Moment hierarchy for the spin-1/2 XXZ model in a field on the bond-decorated PtS net, J = (1, 1), Δ = 3, h = 2

Spins 1/2 with Pauli matrices X, Y, Z sit on the infinite PtS net with an extra site on every bond. Its 3D cell has twelve sites (A1, A2, B1, B2, C1 to C8), and C3(0,1,0) is C3 shifted by (0,1,0) cells. Each cell's 16 bonds form two symmetry classes:
class 1, J₁ = 1: A1–C1, A1–C2, A1–C3(0,1,0), A1–C7, A2–C4, A2–C5, A2–C6, A2–C8 (making four-arm stars)
class 2, J₂ = 1: B1–C1, B1–C3, B1–C4, B1–C5(−1,0,0), B2–C2(0,0,−1), B2–C6(−1,0,0), B2–C7(0,−1,−1), B2–C8 (making four-arm stars)
H = Σ J (XᵢXⱼ + YᵢYⱼ + Δ ZᵢZⱼ) − h Σ Zᵢ counts each bond once, with Δ = 3 and h = 2. Bound the ground-state energy per site, e.

Bounds and proved ranges are rounded outwards (lower ends down, upper ends up), and the levels in the term-by-term sum down. Gaps and percentages come from the printed numbers.

Let t₁, t₂ be the means of ⟨XX + YY⟩ over each class, z₁, z₂ those of ⟨ZZ⟩ over each class and m(A), m(B), m(C) those of ⟨Z⟩ over each letter's sites. Then e = (2/3)t₁ + (2/3)t₂ + 2z₁ + 2z₂ − (1/3)m(A) − (1/3)m(B) − (4/3)m(C). Averaged over spin rotations about z, a bond has ⟨XX⟩ = ⟨YY⟩ = t/2. Let each bond take the field 0.5 |J| from an A site, 0.5 |J| from a B site and |J| from a C site. One bond splits into blocks with ZZ = −1 and 1, with levels −3 ± √4.25, 1.5, 4.5. Term by term, e ≥ −(4/3) × 5.0616 = −6.7488.

Any state bounds e from above. These repeat a unit along the given cell vectors, perhaps with commuting or disjoint gates on top, so that interval arithmetic can evaluate them on the infinite lattice.
optimized unit | repeated by | e ≤
twelve unentangled spins | (1,0,0) (0,1,0) (0,0,1) | −4.6666
twelve spins with 16 commuting gates exp(−iθSᶻSᶻ), one a bond, in local axes | (1,0,0) (0,1,0) (0,0,1) | −4.8798
one 13-site and one 11-site cluster | (1,1,0) (1,−1,0) (0,0,1) | −4.8304
one 12-site cluster joined by three 4-site gates | (1,0,0) (0,1,0) (0,0,1) | −4.8840

The matrix ⟨P†Q⟩ over any list of operators is positive semidefinite in every state. A ground state averaged over symmetries keeps its energy, so entries can be equated under translations and 16 point operations, and many vanish or coincide by spin symmetries and time reversal. Optimizing over the remaining entries, or moments, is a semidefinite program, whose dual certificate is verified in interval arithmetic. Lists are centred on A1, B1 and C1, with 1 included, and reach is the sum of an operator's sites' distances from the centre, in bonds. For example, with A1, C1, C2, C7 as sites 0 to 3, the matrix's real part includes
P \ Q | X₀ | X₁ | X₂ | iZ₀Y₂ | iZ₀Y₃
X₀ | 1 | (1/2)t₁ | (1/2)t₁ | (1/2)t₁ | (1/2)t₁
X₁ | (1/2)t₁ | 1 | ⟨X₁X₂⟩ | 0 | 0
X₂ | (1/2)t₁ | ⟨X₁X₂⟩ | 1 | −z₁ | 0
iZ₀Y₂ | (1/2)t₁ | 0 | −z₁ | 1 | ⟨Y₂Y₃⟩
iZ₀Y₃ | (1/2)t₁ | 0 | 0 | ⟨Y₂Y₃⟩ | 1

rung | operators added (how many at each centre) | moments | e ≥ | relative gap to −4.8840 | seconds
1 | X, Y, Z to reach 1 (15+15+9); H's own bond strings to reach 1 (12+12+6) | 32 | −4.9668 | 1.7% | <0.1
2 | X, Y, Z to reach 3 (63+63+45); H's own bond strings to reach 3 (24+24+24) | 293 | −4.9643 | 1.6% | 0.2
3 | other Pauli strings on bonds to reach 3 (48+48+48) | 482 | −4.8860 | 0.041% | 0.4
4 | products of spins two steps apart to reach 2 (90+90+63) | 1006 | −4.8851 | 0.023% | 1
5 | three-spin products to reach 2 (162+162+27) | 1297 | −4.8848 | 0.016% | 3
6 | H's own bond strings to reach 5 (60+60+42); other Pauli strings on bonds to reach 5 (120+120+84); three-spin products to reach 3 (270+270+189) | 3781 | −4.8845 | 0.010% | 24
Three-spin products live on connected triples.

Starting from rung 5's −4.8848, each group of operators is either dropped or extended by one shell, and the extensions' gains were used to choose rung 6:
operators | e ≥ if dropped | next reach (how many) | moments | e ≥ if extended
X, Y, Z | −4.8855 | 4 (93+93+96) | 2064 | −4.8848
H's own bond strings | −4.8849 | 5 (60+60+42) | 1976 | −4.8846
other Pauli strings on bonds | −4.8854 | 5 (120+120+84) | 2213 | −4.8845
products of spins two steps apart | −4.8850 | 4 (198+198+171) | 2922 | −4.8847
three-spin products | −4.8851 | 3 (270+270+189) | 1825 | −4.8845

Rung 6 raises the −6.7488 found by hand to −4.8845, with a separate certificate that isn't printed. So −4.8845 ≤ e ≤ −4.8840. Diagonalizing 12 sites with periods (1,0,0) (0,1,0) (0,0,1) gives an uncertified −4.8876, which the lower bound rules out for the infinite lattice. Minimizing and maximizing a mean under rung 5 and e ≤ −4.8840 bounds it too.
symmetry-averaged mean | rung 6, uncertified | best trial state | proved range
t₁ | −0.320 | −0.319 | −0.347 to −0.295
t₂ | −0.320 | −0.319 | −0.347 to −0.295
z₁ | −0.948 | −0.948 | not run
z₂ | −0.948 | −0.948 | not run
m(A) | −0.947 | −0.947 | not run
m(B) | −0.947 | −0.947 | not run
m(C) | 0.973 | 0.974 | 0.969 to 0.977
XX on A1–B1 (2 steps) | 0.013 | not run | 0.010 to 0.017
XX on A1–C3 (3 steps) | −0.003 | not run | −0.016 to 0.010
XX on A1–C4 (3 steps) | −0.003 | not run | −0.013 to 0.007
XX on A1–A1(0,1,0) (4 steps) | 0.002 | not run | not run
XX on A1–A2 (4 steps) | 0.002 | not run | not run

At other values of h, rung 5 and a state with commuting gates, its repeating unit and angles chosen afresh for each row, give these bounds, beside some of the rung's uncertified means:
h | e ≥ | e ≤ | relative gap | m(A) | m(B) | m(C) | XX on A1–B1
0.5 | −4.3849 | −4.3801 | 0.11% | −0.95 | −0.95 | 0.97 | 0.01
1 | −4.5515 | −4.5467 | 0.11% | −0.95 | −0.95 | 0.97 | 0.01
1.5 | −4.7181 | −4.7133 | 0.10% | −0.95 | −0.95 | 0.97 | 0.01
2.5 | −5.0515 | −5.0464 | 0.10% | −0.95 | −0.95 | 0.97 | 0.01
3 | −5.2181 | −5.2130 | 0.098% | −0.95 | −0.95 | 0.97 | 0.01
4 | −5.5515 | −5.5461 | 0.097% | −0.95 | −0.95 | 0.97 | 0.01